A two-dimensional donor in a three-quarter disc with a harmonic potential: hypervirial bounds

In effective atomic units, H = −½∇² − 1/r + 0.03125r² acts in the 2D continuum region r < 3, 0 < φ < 3π/2, with ψ = 0 at r = 3 and ψ = 0 on the flat part of the boundary. The wave function is regular at r = 0. Use moments of the density to locate E, the second level with the angular factor sin(2φ/3), and its force on the wall at r = R = 3, meaning −∂E/∂R at fixed potential. Levels are counted within that sector.

Bounds, including intermediate ones, are rounded outwards (lower ones down, upper ones up). Gaps come from the printed numbers.

With r = 3x and e = 18E, u = √r × (radial function) obeys −u″ + Qu = eu, where Q = (7/36)/x² − 6/x + (81/16)x². Let ∫u² dx = 1 and w = u′(1)². For g(0) = 0, the commutator with g∂ + ∂g gives ⟨Dg⟩ = g(1)w, where Dg = ½g‴ + 2(e − Q)g′ − Q′g. So
  g = x: w = 2e + 6⟨1/x⟩ − (81/4)⟨x²⟩
  g = x²: w = 4e⟨x⟩ − (7/18)⟨1/x⟩ + 18 − (243/8)⟨x³⟩
  g = x³: w = 6e⟨x²⟩ + 20/9 + 30⟨x⟩ − (81/2)⟨x⁴⟩
  g = x⁴: w = 8e⟨x³⟩ + (65/6)⟨x⟩ + 42⟨x²⟩ − (405/8)⟨x⁵⟩
  g = x⁵: w = 10e⟨x⁴⟩ + (256/9)⟨x²⟩ + 54⟨x³⟩ − (243/4)⟨x⁶⟩
  g = x⁶: w = 12e⟨x⁵⟩ + (1045/18)⟨x³⟩ + 66⟨x⁴⟩ − (567/8)⟨x⁷⟩
  g = x⁷: w = 14e⟨x⁶⟩ + (308/3)⟨x⁴⟩ + 78⟨x⁵⟩ − 81⟨x⁸⟩
  g = x⁸: w = 16e⟨x⁷⟩ + (2975/18)⟨x⁵⟩ + 90⟨x⁶⟩ − (729/8)⟨x⁹⟩
If Dg > 0 inside and g(1) ≤ 0, the two sides have opposite signs, so no level has that e. Dg is linear in e, so checking two energies excludes all between. The windows below are placed knowing the levels, from local-energy bounds.

g = −5x² + 26x³ − 46x⁴ + 34x⁵ − 9x⁶ has g(1) = 0 and
  x·Dg = e(−20x² + 156x³ − 368x⁴ + 340x⁵ − 108x⁶) + 35/18 − (290/9)x + (845/3)x² − (8684/9)x³ + (11723/8)x⁴ − 1647x⁵ + (9315/4)x⁶ − (4131/2)x⁷ + (5103/8)x⁸.
At e = 6 that is 35/18 − (290/9)x + (485/3)x² − (260/9)x³ − (5941/8)x⁴ + 393x⁵ + (6723/4)x⁶ − (4131/2)x⁷ + (5103/8)x⁸, which stays above 0.15 on 0 < x < 1, coming closest near x = 0.62.
At e = 8 that is 35/18 − (290/9)x + (365/3)x² + (2548/9)x³ − (11829/8)x⁴ + 1073x⁵ + (5859/4)x⁶ − (4131/2)x⁷ + (5103/8)x⁸, which stays above 0.042 on 0 < x < 1, coming closest near x = 0.12.
This excludes 6 ≤ e ≤ 8.

g = 3x − 7x² − 303x³ + 1807x⁴ − 4106x⁵ + 4550x⁶ − 2477x⁷ + 533x⁸ has g(1) = 0 and
  x·Dg = e(6x − 28x² − 1818x³ + 14456x⁴ − 41060x⁵ + 54600x⁶ − 34678x⁷ + 8528x⁸) + 373/18 − (2398/3)x + (62915/6)x² − (1474547/36)x³ + (3070181/72)x⁴ + (349597/6)x⁵ − (14154647/72)x⁶ + (594819/2)x⁷ − (1289925/4)x⁸ + 200637x⁹ − (388557/8)x¹⁰.
At e = 12 that is 373/18 − (2182/3)x + (60899/6)x² − (2259923/36)x³ + (15560165/72)x⁴ − (2606723/6)x⁵ + (33019753/72)x⁶ − (237453/2)x⁷ − (880581/4)x⁸ + 200637x⁹ − (388557/8)x¹⁰, which stays above 0.51 on 0 < x < 1, coming closest near x = 0.51.
At e = 20 that is 373/18 − (2038/3)x + (59555/6)x² − (2783507/36)x³ + (23886821/72)x⁴ − (4577603/6)x⁵ + (64469353/72)x⁶ − (792301/2)x⁷ − (607685/4)x⁸ + 200637x⁹ − (388557/8)x¹⁰, which stays above 0.7 on 0 < x < 1, coming closest near x = 0.15.
This excludes 12 ≤ e ≤ 20.

Local-energy bounds show that the second level is the only one between e = 20 and 51, with the next Δ ≈ 48.9 higher. For each degree of g, linear programs extend chains of excluded windows inwards from those two values until the steps become small, each aimed part of the way to the known level and checked exactly. On what is left, any g with g(1) = 1 puts w between the extremes of Dg.
degree | new windows | e ≥ | e ≤ | gap/Δ | w ≥ | w ≤ | seconds
4 | 0 | 20 | 51 | 0.63 | – | – | 0.05
6 | 0 | 20 | 51 | 0.63 | – | – | 0.07
8 | 4 | 23 | 51 | 0.57 | – | – | 0.2
10 | 12 | 25.3 | 28.1 | 0.057 | 62.3 | 68.1 | 0.5
12 | 12 | 26.17 | 26.30 | 0.0027 | 63.98 | 64.24 | 0.6
14 | 14 | 26.2056 | 26.2126 | 1.4e-4 | 64.052 | 64.067 | 0.8
16 | 12 | 26.20924 | 26.20981 | 1.2e-5 | 64.0598 | 64.0609 | 0.9
The best of these give 1.456068 ≤ E ≤ 1.456101, and the force w/(2R³) = w/54 lies between 1.186292 and 1.186313.

The eigenfunction has e ≈ 26.21, ⟨1/x⟩ ≈ 3.090, ⟨x⟩ ≈ 0.5215 and ⟨x²⟩ ≈ 0.3407 (uncertified), so the first relation reads w ≈ 52.42 + 18.54 − 6.90 ≈ 64.1.